Ising diamond chain, with J₁, J₂, J₃, J₄, J₅ and h

Each cell of an infinite diamond chain has spins a, b and c, each ±1. A prime marks a spin of the previous cell. The energy is the sum over cells of w = J₁bc + J₂(ab + ac′) + J₃(ac + ab′) + J₄(bc′ + cb′) + J₅aa′b′c′ − h(a + b + c). Bound the least energy per cell, E₀, over all sequences, for (J₁, J₂, J₃, J₄, J₅, h) = (9, 8, −8, 3, −6, 2), (4, −6, 5, 3, 1, 8) and (−1, 2, −2, 1, 2, 2).

A sequence is a walk v → v′ on 8 states, the last cell, and w(x) is the cost of appending x. For any function u, u(v′) − u(v) telescopes, so E₀ ≥ min [w + u(v′) − u(v)] over all steps. Any cycle's mean cost is an upper bound, and the best u reaches the minimum mean cycle.

For (9, 8, −8, 3, −6, 2), no step is cheaper than appending +−+ to −+−, so E₀ ≥ −9 − 16 − 16 + 6 − 6 − 2 = −43. Howard's policy iteration chooses one step p from each state, at first the cheapest. It keeps the best cycle, reroutes the states that miss it, and solves u(v) = w − (cycle mean) + u(v′) along p. The next round takes the steps of least w + u(v′). The table gives each round's p, after rerouting, and its u.

v | w(+++) | w(++−) | w(+−+) | w(+−−) | w(−++) | w(−+−) | w(−−+) | w(−−−) | p₁ | u₁
+++ | 3 | −1 | −33 | −1 | 19 | −17 | 15 | 15 | +−+ | 8
++− | −7 | −11 | −31 | 1 | 17 | −19 | 25 | 25 | +−+ | 10
+−+ | 25 | 33 | −11 | 33 | −15 | −39 | −19 | −7 | −+− | 0
+−− | −9 | −1 | −33 | 11 | 7 | −17 | 15 | 27 | +−+ | 8
−++ | 15 | 11 | −21 | 11 | 7 | −29 | 3 | 3 | −+− | 10
−+− | −19 | −23 | −43 | −11 | 29 | −7 | 37 | 37 | +−+ | −2
−−+ | 13 | 21 | −23 | 21 | −3 | −27 | −7 | 5 | −+− | 12
−−− | 3 | 11 | −21 | 23 | −5 | −29 | 3 | 15 | −+− | 10

Round 1: repeating (−+− +−+) gives E₀ ≤ −41. Take u = u₁. Then no excess Δ = w + u(v′) − u(v) + 41 is negative:

v | u | Δ(+++) | Δ(++−) | Δ(+−+) | Δ(+−−) | Δ(−++) | Δ(−+−) | Δ(−−+) | Δ(−−−)
+++ | 8 | 44 | 42 | 0 | 40 | 62 | 14 | 60 | 58
++− | 10 | 32 | 30 | 0 | 40 | 58 | 10 | 68 | 66
+−+ | 0 | 74 | 84 | 30 | 82 | 36 | 0 | 34 | 44
+−− | 8 | 32 | 42 | 0 | 52 | 50 | 14 | 60 | 70
−++ | 10 | 54 | 52 | 10 | 50 | 48 | 0 | 46 | 44
−+− | −2 | 32 | 30 | 0 | 40 | 82 | 34 | 92 | 90
−−+ | 12 | 50 | 60 | 6 | 58 | 36 | 0 | 34 | 44
−−− | 10 | 42 | 52 | 10 | 62 | 36 | 0 | 46 | 56

Δ vanishes along −+− → +−+ → −+−, which repeats (+−+ −+−), so E₀ = 2J₃ + 2J₄ + J₅ − J₁ − 2J₂ = −41. No other cycle ties. A cheapest fault, …(+−+ −+−) ++− +−+ −+− (+−+ −+−)…, pays 30 on −+− → ++−. Now vary J₃ alone. As E₀ is concave, certificates at the crossings and limits (not shown) prove the whole table.

a ground state | E₀ | range
(+−+ −+−) | 2J₃ − 25 | J₃ ≤ 1
(+−+ −++ −+−) | (2J₃ − 71)/3 | 1 ≤ J₃ ≤ 5/2
(+−+ −++ −+− +−−) | −22 | 5/2 ≤ J₃ ≤ 13/2
(−++) | −9 − 2J₃ | J₃ ≥ 13/2

For (4, −6, 5, 3, 1, 8), no step is cheaper than appending +++ to +−+, so E₀ ≥ 4 − 12 − 1 − 24 = −33.

v | w(+++) | w(++−) | w(+−+) | w(+−−) | w(−++) | w(−+−) | w(−−+) | w(−−−) | p₁ | u₁ | p₂ | u₂
+++ | −15 | −23 | −1 | 7 | 3 | 15 | −7 | 21 | ++− | −4 | ++− | 0
++− | −11 | −19 | 15 | 23 | −13 | −1 | −11 | 17 | ++− | 0 | −−+ | 4/3
+−+ | −33 | −29 | −19 | 1 | 9 | 33 | −1 | 39 | +++ | −18 | +++ | −34/3
+−− | −25 | −21 | 1 | 21 | −11 | 13 | −9 | 31 | +++ | −10 | +++ | −10/3
−++ | −17 | −25 | −3 | 5 | 5 | 17 | −5 | 23 | ++− | −6 | ++− | −2
−+− | −9 | −17 | 17 | 25 | −15 | −3 | −13 | 15 | ++− | 2 | −−+ | −2/3
−−+ | −31 | −27 | −17 | 3 | 7 | 31 | −3 | 37 | +++ | −16 | +++ | −28/3
−−− | −27 | −23 | −1 | 19 | −9 | 15 | −7 | 33 | +++ | −12 | +++ | −16/3

Gaps are relative to the full range of the energy per cell, from the minimum to the maximum mean cycle, 164/3.
Round 1: repeating (++−) gives E₀ ≤ −19. The worst step, −+− → −−+, gives E₀ ≥ −13 − 16 − 2 = −31, a gap of 22%.
Round 2: repeating (++− −−+ +++) gives E₀ ≤ −65/3. Take u = u₂. Then no excess Δ = w + u(v′) − u(v) + 65/3 is negative:

v | u | Δ(+++) | Δ(++−) | Δ(+−+) | Δ(+−−) | Δ(−++) | Δ(−+−) | Δ(−−+) | Δ(−−−)
+++ | 0 | 20/3 | 0 | 28/3 | 76/3 | 68/3 | 36 | 16/3 | 112/3
++− | 4/3 | 28/3 | 8/3 | 24 | 40 | 16/3 | 56/3 | 0 | 32
+−+ | −34/3 | 0 | 16/3 | 8/3 | 92/3 | 40 | 196/3 | 68/3 | 200/3
+−− | −10/3 | 0 | 16/3 | 44/3 | 128/3 | 12 | 112/3 | 20/3 | 152/3
−++ | −2 | 20/3 | 0 | 28/3 | 76/3 | 80/3 | 40 | 28/3 | 124/3
−+− | −2/3 | 40/3 | 20/3 | 28 | 44 | 16/3 | 56/3 | 0 | 32
−−+ | −28/3 | 0 | 16/3 | 8/3 | 92/3 | 36 | 184/3 | 56/3 | 188/3
−−− | −16/3 | 0 | 16/3 | 44/3 | 128/3 | 16 | 124/3 | 32/3 | 164/3

Δ vanishes along −−+ → +++ → ++− → −−+, which repeats (+++ ++− −−+), so E₀ = (6J₂ + 2J₄ + 3J₅ − J₁ − 2J₃ − 3h)/3 = −65/3. No other cycle ties. A cheapest fault, …(+++ ++− −−+) +++ ++− ++− −−+ (+++ ++− −−+)…, pays 8/3 on ++− → ++−. Now vary h ≥ 0 alone.

a ground state | E₀ | range
(++− −−+) | −19 | 0 ≤ h ≤ 16/3
(+++ ++− −−+) | (−41 − 3h)/3 | 16/3 ≤ h ≤ 34/3
(+++) | 9 − 3h | h ≥ 34/3

For (−1, 2, −2, 1, 2, 2), no step is cheaper than appending +++ to ++−, so E₀ ≥ −1 − 4 − 2 − 6 = −13.

v | w(+++) | w(++−) | w(+−+) | w(+−−) | w(−++) | w(−+−) | w(−−+) | w(−−−) | p₁ | u₁ | p₂ | u₂ | p₃ | u₃
+++ | −3 | 5 | −3 | 1 | −3 | −3 | 5 | 1 | +++ | 0 | −+− | 6 | −+− | 0
++− | −13 | −5 | −9 | −5 | 3 | 3 | 15 | 11 | +++ | −10 | ++− | 0 | +++ | −7
+−+ | −5 | 7 | −5 | 3 | −5 | −1 | 3 | 3 | +++ | −2 | −++ | 6 | −++ | 0
+−− | −7 | 5 | −3 | 5 | −7 | −3 | 5 | 5 | +++ | −4 | −++ | 4 | −++ | −2
−++ | −7 | 1 | −7 | −3 | 1 | 1 | 9 | 5 | +++ | −4 | ++− | 6 | +++ | −1
−+− | −9 | −1 | −5 | −1 | −1 | −1 | 11 | 7 | +++ | −6 | ++− | 4 | +++ | −3
−−+ | −1 | 11 | −1 | 7 | −9 | −5 | −1 | −1 | −++ | −10 | −++ | 2 | −++ | −4
−−− | −11 | 1 | −7 | 1 | −3 | 1 | 9 | 9 | +++ | −8 | +++ | 0 | +++ | −5

Gaps are relative to the full range, 19.
Round 1: repeating (+++) gives E₀ ≤ −3. The worst step, +++ → −+−, gives E₀ ≥ −3 − 6 = −9, a gap of 32%.
Round 2: repeating (++−) gives E₀ ≤ −5. A worst step, ++− → +++, gives E₀ ≥ −13 + 6 = −7, a gap of 11%.
Round 3: repeating (−+− +++) gives E₀ ≤ −6. Take u = u₃. Then no excess Δ = w + u(v′) − u(v) + 6 is negative:

v | u | Δ(+++) | Δ(++−) | Δ(+−+) | Δ(+−−) | Δ(−++) | Δ(−+−) | Δ(−−+) | Δ(−−−)
+++ | 0 | 3 | 4 | 3 | 5 | 2 | 0 | 7 | 2
++− | −7 | 0 | 1 | 4 | 6 | 15 | 13 | 24 | 19
+−+ | 0 | 1 | 6 | 1 | 7 | 0 | 2 | 5 | 4
+−− | −2 | 1 | 6 | 5 | 11 | 0 | 2 | 9 | 8
−++ | −1 | 0 | 1 | 0 | 2 | 7 | 5 | 12 | 7
−+− | −3 | 0 | 1 | 4 | 6 | 7 | 5 | 16 | 11
−−+ | −4 | 9 | 14 | 9 | 15 | 0 | 2 | 5 | 4
−−− | −5 | 0 | 5 | 4 | 10 | 7 | 9 | 16 | 15

Δ vanishes along −+− → +++ → −+−, which repeats (+++ −+−), so E₀ = J₃ − J₂ − h = −6. The only other such cycle, (+−+ −++), shares no state with it, so there is no residual entropy. Now vary h ≥ 0 alone.

a ground state | E₀ | range
(+++ −−−) | −5 | 0 ≤ h ≤ 1
(+++ −+−) | −4 − h | 1 ≤ h ≤ 3
(+++ −++) | −1 − 2h | 3 ≤ h ≤ 4
(+++) | 3 − 3h | h ≥ 4